Stability against breakup of charges (−1, +4, −1, −2) of masses (1.5, 1, 1, 1) in a plane

Four point charges move in a continuous plane, with H = Σ pᵢ²/2mᵢ + Σᵢ<ⱼ qᵢqⱼ/rᵢⱼ and ħ = 1. Particles 1 to 4 have charges −1, +4, −1, −2 and masses 1.5, 1, 1, 1. E is the bottom of the spectrum, at zero total momentum. Labels such as 12 name groups of particles. Is there a bound state, and by how much?

All bounds are rounded outwards (lower ones down, upper ones up). Percentages come from the printed numbers and, except the first trial function's, are rounded down.

By the HVZ theorem the continuum starts at the lowest breakup into two fragments. A trial energy proves binding only against lower bounds on those. A fragment with no attraction counts as 0, and a pair with attraction −g/r and ν = 1/mᵢ + 1/mⱼ has −2g²/ν. Triples are bounded below by a verified local energy (Barta) or by their pairs. Upper bounds come from Gaussians or from their own breakups. Rounded outwards:
12: g = 4, ν = 5/3, energy −19.2
23: g = 4, ν = 2, energy −16
24: g = 8, ν = 2, energy −64
123: [−31.703, −31.611], at least 64% below its pair 12
124: [−72.576, −72.291], at least 12% below its pair 24
234: [−70.550, −70.259], at least 9.7% below its pair 24

The breakups are:
fragments | their charges | energy
124 + 3 | +1, −1 | [−72.576, −72.291]
234 + 1 | +1, −1 | [−70.550, −70.259]
13 + 24 | −2, +2 | −64
123 + 4 | +2, −2 | [−31.703, −31.611]
12 + 34 | +3, −3 | −19.2
14 + 23 | −3, +3 | −16
134 + 2 | −4, +4 | 0
The lowest is 124 + 3. If the lowest breakup has oppositely charged fragments, their 1/r tail binds them. Here every breakup is of that type. So the system is bound whatever a trial function gives.

A first trial function is exp(−Σ aᵢⱼrᵢⱼ²), with a₁₂ = 2.7, a₂₃ = 0.78, a₂₄ = 25 and the rest zero. Its kinetic energy is Σaν ≈ (2.7 × 5/3 + 0.78 × 2 + 25 × 2) ≈ 56.1. Each ⟨1/r⟩ is √(2π/Ω), where Ω is the pair's resistance in a network of conductances aᵢⱼ: Ω₁₂ = 0.3704, Ω₁₃ = 1.652, Ω₁₄ = 0.4104, Ω₂₃ = 1.282, Ω₂₄ = 0.04000, Ω₃₄ = 1.322. The potential energy is −4 × 4.119 + 1.950 + 2 × 3.913 − 4 × 2.214 − 8 × 12.53 + 2 × 2.180 ≈ −111.4. The total, about −55.3, is 24% short of −72.576.

Sums of such Gaussians, with every aᵢⱼ locally optimized as a random search adds terms, under a growing cap on their widths, give in ball arithmetic the upper bounds U. Margins are relative, and rounded down.
Gaussians | U | margin below −72.576 | below −72.291 (no proof) | seconds
1 | −56.9 | −21.6% | −21.3% | 0.03
3 | −69.8 | −3.83% | −3.45% | 0.1
8 | −73.6 | 1.41% | 1.81% | 0.4
20 | −74.825 | 3.09% | 3.50% | 1.1
60 | −75.168 | 3.57% | 3.97% | 2.8
200 | −75.205 | 3.62% | 4.03% | 14

U first passes −72.576 with eight Gaussians. The system is bound, by at least 2.62. A separate splitting of H into triples gives E ≥ −76.79, so the binding energy is at most 4.50.

In the last trial state (⟨1/r⟩ is rounded so as to raise the energy, and ⟨r⟩ is uncertified):
pairs | qᵢqⱼ | ⟨1/r⟩ | ⟨r⟩ | ⟨r⟩ of the pair alone
12 | −4 | 7.2452 | 0.291 | 0.208
13 | +1 | 3.2856 | 0.518 | –
14 | +2 | 5.6668 | 0.311 | –
23 | −4 | 5.0212 | 0.430 | 0.250
24 | −8 | 15.542 | 0.130 | 0.125
34 | +2 | 4.1885 | 0.445 | –